Which of these steps are valid? Checking proposed lower bounds for the ²D° energy of S¹¹⁺

In S¹¹⁺, N = 5 electrons move around a fixed nucleus of charge Z = 16. In atomic units their nonrelativistic Hamiltonian is H = Σ h_i + Σ 1/r_ij, with h = −½∇² − Z/r and the second sum over the 10 pairs. We bound E, the lowest energy with total spin S = 1/2, orbital angular momentum L = 2 and odd parity, in the continuum and not just in a basis set. H conserves those and the z components of S and L, so we fix them all. States and levels of H always mean those of this sector. Working is shown rounded, but the final bounds have been verified in interval arithmetic from the exact integrals. Bounds on E are rounded outwards, and other bounds may be too. Some working uses unrounded values, so its last digits may not match, and a number printed as zero may only be small.

Shells and pairs
The levels of h are −Z²/2n², which is −128 for the K shell (1s) and −32 for the L shell (2s and 2p). Call everything orthogonal to them external, or X. There h ≥ −Z²/18 = −14.22. The lowest occupation of the shells is K²L³, with a one-electron energy of −(11/8)Z² = −352. Its only ²D° term comes from the configuration 1s² 2p³. Call it Φ. Here are the hydrogenic pair states, with the mean number of pairs that Φ has in each.
pair | number | ⟨r₁₂⟩ | ⟨1/r₁₂⟩
1s² ¹S | 1 | 0.1367 | 10.00
1s2s ¹S | 0 | 0.3857 | 3.709
1s2s ³S | 0 | 0.3913 | 3.007
1s2p ¹P° | 3/2 | 0.3193 | 4.158
1s2p ³P° | 9/2 | 0.3363 | 3.612
2s² ¹S | 0 | 0.5291 | 2.406
2s2p ¹P° | 0 | 0.4204 | 3.062
2s2p ³P° | 0 | 0.5566 | 2.125
2p² ¹S | 0 | 0.4270 | 3.469
2p² ³P | 3/2 | 0.4512 | 2.625
2p² ¹D | 3/2 | 0.4415 | 2.962
The pairs 2s² ¹S and 2p² ¹S have the same symmetry. The element between them is 0.1180 for r₁₂.

The upper bound
Summed over the pairs, the repulsion is 10.00 + (3/2)·4.158 + (9/2)·3.612 + (3/2)·2.625 + (3/2)·2.962 = 40.87, so the hydrogenic state has the energy −311.13. With Z − q in place of Z in its orbitals, it has −(11/8)(Z² − q²) + 2.554(Z − q). That is least at q = 0.929, and gives E ≤ −312.31. Hydrogenic orbitals with the separate charges 15.6 for 1s and 13.6 for 2p give E ≤ −313.36.

A valid lower bound to start from
Bazley's inequality says that 1/r₁₂ ≥ Π(Π r₁₂ Π)⁻¹Π for any projector Π on pair states. For each pair we may choose Π according to where the other electrons are, since that commutes with everything that acts on the pair. Take Π to project on the KK, KL or LL pair states, whichever makes the number of K electrons 2. The resulting Hamiltonian conserves the occupation of the shells. With two K electrons, each pair within the K and L shells keeps a repulsion of 1/⟨r₁₂⟩. The exception is 2s² ¹S with 2p² ¹S, whose 2 × 2 matrix has to be inverted. That gives them 2.014 and 2.496, with −0.5565 between them. All other pairs keep nothing.

Φ keeps a repulsion of 7.314 + (3/2)·3.132 + (9/2)·2.973 + (3/2)·2.216 + (3/2)·2.265 = 32.11, which gives an energy of −319.89. Each other occupation that occurs in the sector has a floor under its energy.
occupation | one-electron energy ≥ | lowest term | repulsion kept | floor
K²L²X | −334.22 | 1s² 2s² with 1s² 2p² ¹S | 19.46 | −314.76
K²LX² | −316.44 | 1s² 2s ²S | 12.44 | −304.00
Of the remaining occupations that symmetry doesn't rule out, K²X³ has the lowest floor, −291.35.
So −319.89 ≤ E ≤ −313.36. Here, as exercises, are some proposals for other steps that a proof might take. We set them knowing the answers, and any of them may be wrong on purpose. An operator inequality has to hold in every state, so one test function can refute it, but only an argument can confirm it.

Proposal 1
Use Onsager's inequality, Σ 1/r_ij ≥ Σ (w∗σ)(r_i) − ½∫σ(w∗σ) − Nw(0)/2 for any charge σ, with w(r) = 1/√(r² + 0.2²).
Check: This w is at most 1/r. The argument also needs the w-energy of the electrons minus σ to be nonnegative, so the Fourier transform of w must be nonnegative. This w is the integral over t > 0 of (2/√π) exp(−0.2²t²) exp(−t²r²), and each Gaussian has a positive transform. So the step is valid. Its last term costs 5·5.00/2 = 12.5, where the whole repulsion of Φ is 40.9.

Proposal 2
Suppose that an outer electron feels the screening potential 4/(r + 0.14). Make its levels exactly solvable, with 4/(r + 0.14) ≥ 3.2/r − 0.045/r².
Check: Multiplied by r²(r + 0.14), this says that 0.800r² − 0.403r + 0.00630 ≥ 0. That needs 0.403 to be at most 2√(0.800·0.00630) = 0.142. So the step is false. At r = 0.252 the two sides are 10.2 and 12.0.

Proposal 3
Keep part of the repulsion in all the other pair states too. With ψ = 1s² ¹S, V = 1/r₁₂ and Q = 1 − |ψ⟩⟨ψ|, use V ≥ 6.62|ψ⟩⟨ψ| + 0.3QVQ.
Check: Bazley's loss Δ = 10.00 − 1/0.1367 = 2.69 is a Schur complement: it is what the coupling QVψ costs when all of QVQ is there to resist it. With only 0.7 of QVQ left, the cost is Δ/0.7 = 3.84, and it is reached by f = [1 + c(r₁₂ − ⟨r₁₂⟩)]ψ with c = 1/(0.7⟨r₁₂⟩) = 10.4. So ψ can keep up to 6.163, and the step is false.

Proposal 4
Raise the floor under external d electrons. Count the d orbitals χ with radial part r² exp(−2.9r) along with the K and L shells. Then every d orbital orthogonal to all of these has ⟨h⟩ ≥ −9.46.
Check: χ has the weight 0.527 in 3d, at −14.22, and 0.467 in 4d, at −8.00. The combination of those two that is orthogonal to χ has ⟨h⟩ = −(0.467·14.22 + 0.527·8.00)/0.994 = −10.92. So the step is false. In the other direction, an orbital orthogonal to χ has a weight of at most 1 − 0.527 in 3d, and the rest is at −8.00 or above. So ⟨h⟩ ≥ −10.95 is valid.

Proposal 5
Sharpen Bazley's inequality for the KL and LL pairs of Φ, by letting a pair that leaves its shells attract with strength κ = 0.9. Those pairs now lose Δ = 6.07 of their repulsion, and the parts of ψ/r₁₂ that leave their shells have a total squared norm of σ² = 43.9. The Schur complement cuts the loss to 1/(1/Δ + κ/σ²) = 5.40. Since −314.76 − κ is still high enough, E ≥ −319.22.
Check: The inequality for each pair is right. But a state pays κ once for every pair whose removal leaves the same shells as removing one of those pairs from K²L³. The lowest floor after paying is that of K²L²X, which has four such pairs, and falls to −314.76 − 4·0.9 = −318.36. That is still above the claim, so the result is valid, though its reason was incomplete.

Proposal 6
Bound the repulsion from above by the kinetic energy, so as to control a term of the wrong sign. For triplet pairs such as 1s2p ³P°, use 1/r₁₂ ≤ 0.02(−½∇₁² − ½∇₂²) + 2.5.
Check: In that state the two sides are 3.61 and 5.70. The pair's kinetic energy is that of its centre of mass, which can be as small as we like, plus −∇² in the relative position. A triplet's relative motion has odd angular momentum, at least l = 1. So we need the lowest such level of the hydrogenic operator −0.02∇² − 1/r, which is −1/(16·0.02) = −3.12, to be at least −2.5. The step is false.

Proposal 7
Use the screened 2p orbitals of charge 13.6, with projector p, in place of the hydrogenic ones. For l = 1, bound the one-electron operator by h ≥ −32.85p − 23(1 − p).
Check: In the screened orbital itself ⟨h⟩ = −31.28, so no harm shows there. But h couples it to other orbitals. Its squared overlap with the true 2p is [4·13.6·16/29.6²]⁵ = 0.9676. In the true orbital the left side is −32.00, and the right side is −32.85·0.9676 − 23·0.0324 = −32.53. To find a valid coefficient, note that h + 23 has one negative level with l = 1, and that the next level of h is −14.222. So the mean of its inverse in the screened orbital is at most G = −0.9676/9.000 + 0.0324/8.778 = −0.1038. Since that is negative, h + 23 ≥ p/G. Any coefficient of p up to −23 + 1/G = −32.64 is therefore valid, and so is the step.